Kerr modes with frequency doubling on a square with a triangular roof

The a are boson annihilation operators, with no limit on the numbers n = a†a. Enclose the lowest eigenvalue E₀ of
  (a) H = 2a₁†a₁ + 2a₂†a₂ + 2a₅†a₅ + 3a₁†²a₁² + 3a₂†²a₂² + 2a₃†²a₃² + 2a₄†²a₄² + 2a₅†²a₅² − (6a₁ + 6a₂ + 4a₃ + 4a₄ + 6a₅ + a₂†²a₁ + a₄†²a₁ + 6a₅†²a₁ + a₃†²a₂ + 6a₅†²a₂ + a₄†²a₃ + h.c.)
  (b) H = −2a₁†a₁ − 2a₂†a₂ + a₃†a₃ + a₄†a₄ + a₅†a₅ + 2a₁†²a₁² + a₂†²a₂² + a₃†²a₃² + a₄†²a₄² + a₅†²a₅² − (6a₄ + 6a₅ + a₂†²a₁ + a₄†²a₁ + 2a₅†²a₁ + a₃†²a₂ + a₅†²a₂ + 2a₄†²a₃ + h.c.)
  (c) H = 2a₁†a₁ + 2a₂†a₂ − 8a₃†a₃ − 8a₄†a₄ + 2a₅†a₅ + a₁†²a₁² + a₂†²a₂² + 3a₃†²a₃² + 3a₄†²a₄² + 3a₅†²a₅² − (4a₁ + 4a₂ + 6a₃ + 6a₄ + 4a₅ + a₂†²a₁ + 2a₄†²a₁ + 3a₅†²a₁ + 2a₃†²a₂ + 3a₅†²a₂ + 2a₄†²a₃ + h.c.)

Bounds are rounded outwards (lower ones down, upper ones up). Percentages come from the rounded numbers as printed.

(a) With |A|² = A†A, put each term that changes the n's into a square:
  (1/3)|3a₁ − a₂²|² = 3a₁†a₁ + (1/3)a₂†²a₂² − (a₂†²a₁ + h.c.)
  |a₁ − a₄²|² = a₁†a₁ + a₄†²a₄² − (a₄†²a₁ + h.c.)
  |6a₁ − a₅²|² = 36a₁†a₁ + a₅†²a₅² − (6a₅†²a₁ + h.c.)
  |a₂ − a₃²|² = a₂†a₂ + a₃†²a₃² − (a₃†²a₂ + h.c.)
  |6a₂ − a₅²|² = 36a₂†a₂ + a₅†²a₅² − (6a₅†²a₂ + h.c.)
  (1/2)|2a₃ − a₄²|² = 2a₃†a₃ + (1/2)a₄†²a₄² − (a₄†²a₃ + h.c.)
  2|−3 + a₁|² = 18 + 2a₁†a₁ − (6a₁ + h.c.)
  2|−3 + a₂|² = 18 + 2a₂†a₂ − (6a₂ + h.c.)
  2|−2 + a₃|² = 8 + 2a₃†a₃ − (4a₃ + h.c.)
  2|−2 + a₄|² = 8 + 2a₄†a₄ − (4a₄ + h.c.)
  2|−3 + a₅|² = 18 + 2a₅†a₅ − (6a₅ + h.c.)
Since a†²a² = n(n − 1), what is left is −70 and a function of each whole number n:
  3n₁(n₁ − 1) − 40n₁ ≥ −154, at n₁ = 7
  (8/3)n₂(n₂ − 1) − 37n₂ ≥ −147, at n₂ = 7
  n₃(n₃ − 1) − 4n₃ ≥ −6, at n₃ = 2
  (1/2)n₄(n₄ − 1) − 2n₄ ≥ −3, at n₄ = 2
  nothing on site 5
The squares are nonnegative, so adding all this gives E₀ ≥ −380.

For an upper bound, take coherent states with α = (2.5, 2.5, 1.5, 1.5, 4), which replace each a and a† by its α. Then ⟨H⟩ = 2·6.25 + 2·6.25 + 2·16 + 3·39.0625 + 3·39.0625 + 2·5.0625 + 2·5.0625 + 2·256 − 12·2.5 − 12·2.5 − 8·1.5 − 8·1.5 − 12·4 − 2·15.625 − 2·5.625 − 12·40 − 2·5.625 − 12·40 − 2·3.375 = −328.875.

Hence −380 ≤ E₀ ≤ −328.875, a gap of 16% of the trial energy's depth below the vacuum (at 0).

(b) Take
  (1/3)|3a₁ − a₂²|² = 3a₁†a₁ + (1/3)a₂†²a₂² − (a₂†²a₁ + h.c.)
  (1/4)|4a₁ − a₄²|² = 4a₁†a₁ + (1/4)a₄†²a₄² − (a₄†²a₁ + h.c.)
  (1/2)|4a₁ − a₅²|² = 8a₁†a₁ + (1/2)a₅†²a₅² − (2a₅†²a₁ + h.c.)
  (1/2)|2a₂ − a₃²|² = 2a₂†a₂ + (1/2)a₃†²a₃² − (a₃†²a₂ + h.c.)
  (1/3)|3a₂ − a₅²|² = 3a₂†a₂ + (1/3)a₅†²a₅² − (a₅†²a₂ + h.c.)
  (2/3)|3a₃ − a₄²|² = 6a₃†a₃ + (2/3)a₄†²a₄² − (2a₄†²a₃ + h.c.)
  2|−3 + a₄|² = 18 + 2a₄†a₄ − (6a₄ + h.c.)
  (3/5)|−5 + 2a₅|² = 15 + (12/5)a₅†a₅ − (6a₅ + h.c.)
What is left is −33 and
  2n₁(n₁ − 1) − 17n₁ ≥ −45, at n₁ = 5
  (2/3)n₂(n₂ − 1) − 7n₂ ≥ −22, at n₂ = 6
  (1/2)n₃(n₃ − 1) − 5n₃ ≥ −15, at n₃ = 5
  (1/12)n₄(n₄ − 1) − n₄ ≥ −7/2, at n₄ = 6
  (1/6)n₅(n₅ − 1) − (7/5)n₅ ≥ −11/3, at n₅ = 5
So E₀ ≥ −733/6 ≥ −122.1667.

For an upper bound, take coherent states with α = (2, 2.4, 2.2, 2.6, 2.6). Then ⟨H⟩ = −2·4 − 2·5.76 + 4.84 + 6.76 + 6.76 + 2·16 + 33.1776 + 23.4256 + 45.6976 + 45.6976 − 12·2.6 − 12·2.6 − 2·11.52 − 2·13.52 − 4·13.52 − 2·11.616 − 2·16.224 − 4·14.872 = −102.8896.

Hence −122.1667 ≤ E₀ ≤ −102.8896, a gap of 19% of the trial energy's depth below the vacuum (at 0).

(c) Take
  (1/3)|3a₁ − a₂²|² = 3a₁†a₁ + (1/3)a₂†²a₂² − (a₂†²a₁ + h.c.)
  |2a₁ − a₄²|² = 4a₁†a₁ + a₄†²a₄² − (2a₄†²a₁ + h.c.)
  (3/2)|2a₁ − a₅²|² = 6a₁†a₁ + (3/2)a₅†²a₅² − (3a₅†²a₁ + h.c.)
  (1/3)|3a₂ − 2a₃²|² = 3a₂†a₂ + (4/3)a₃†²a₃² − (2a₃†²a₂ + h.c.)
  (3/2)|2a₂ − a₅²|² = 6a₂†a₂ + (3/2)a₅†²a₅² − (3a₅†²a₂ + h.c.)
  |2a₃ − a₄²|² = 4a₃†a₃ + a₄†²a₄² − (2a₄†²a₃ + h.c.)
  (4/3)|−3 + a₁|² = 12 + (4/3)a₁†a₁ − (4a₁ + h.c.)
  (4/3)|−3 + a₂|² = 12 + (4/3)a₂†a₂ − (4a₂ + h.c.)
  3|−2 + a₃|² = 12 + 3a₃†a₃ − (6a₃ + h.c.)
  (3/5)|−5 + 2a₄|² = 15 + (12/5)a₄†a₄ − (6a₄ + h.c.)
  2|−2 + a₅|² = 8 + 2a₅†a₅ − (4a₅ + h.c.)
What is left is −59 and
  n₁(n₁ − 1) − (37/3)n₁ ≥ −133/3, at n₁ = 7
  (2/3)n₂(n₂ − 1) − (25/3)n₂ ≥ −91/3, at n₂ = 7
  (5/3)n₃(n₃ − 1) − 15n₃ ≥ −125/3, at n₃ = 5
  n₄(n₄ − 1) − (52/5)n₄ ≥ −162/5, at n₄ = 6
  nothing on site 5
So E₀ ≥ −3116/15 ≥ −207.7334.

For an upper bound, take coherent states with α = (2.4, 2.6, 2, 2.2, 2.2). Then ⟨H⟩ = 2·5.76 + 2·6.76 − 8·4 − 8·4.84 + 2·4.84 + 33.1776 + 45.6976 + 3·16 + 3·23.4256 + 3·23.4256 − 8·2.4 − 8·2.6 − 12·2 − 12·2.2 − 8·2.2 − 2·16.224 − 4·11.616 − 6·11.616 − 4·10.4 − 6·12.584 − 4·9.68 = −181.0032.

Hence −207.7334 ≤ E₀ ≤ −181.0032, a gap of 15% of the trial energy's depth below the vacuum (at 0).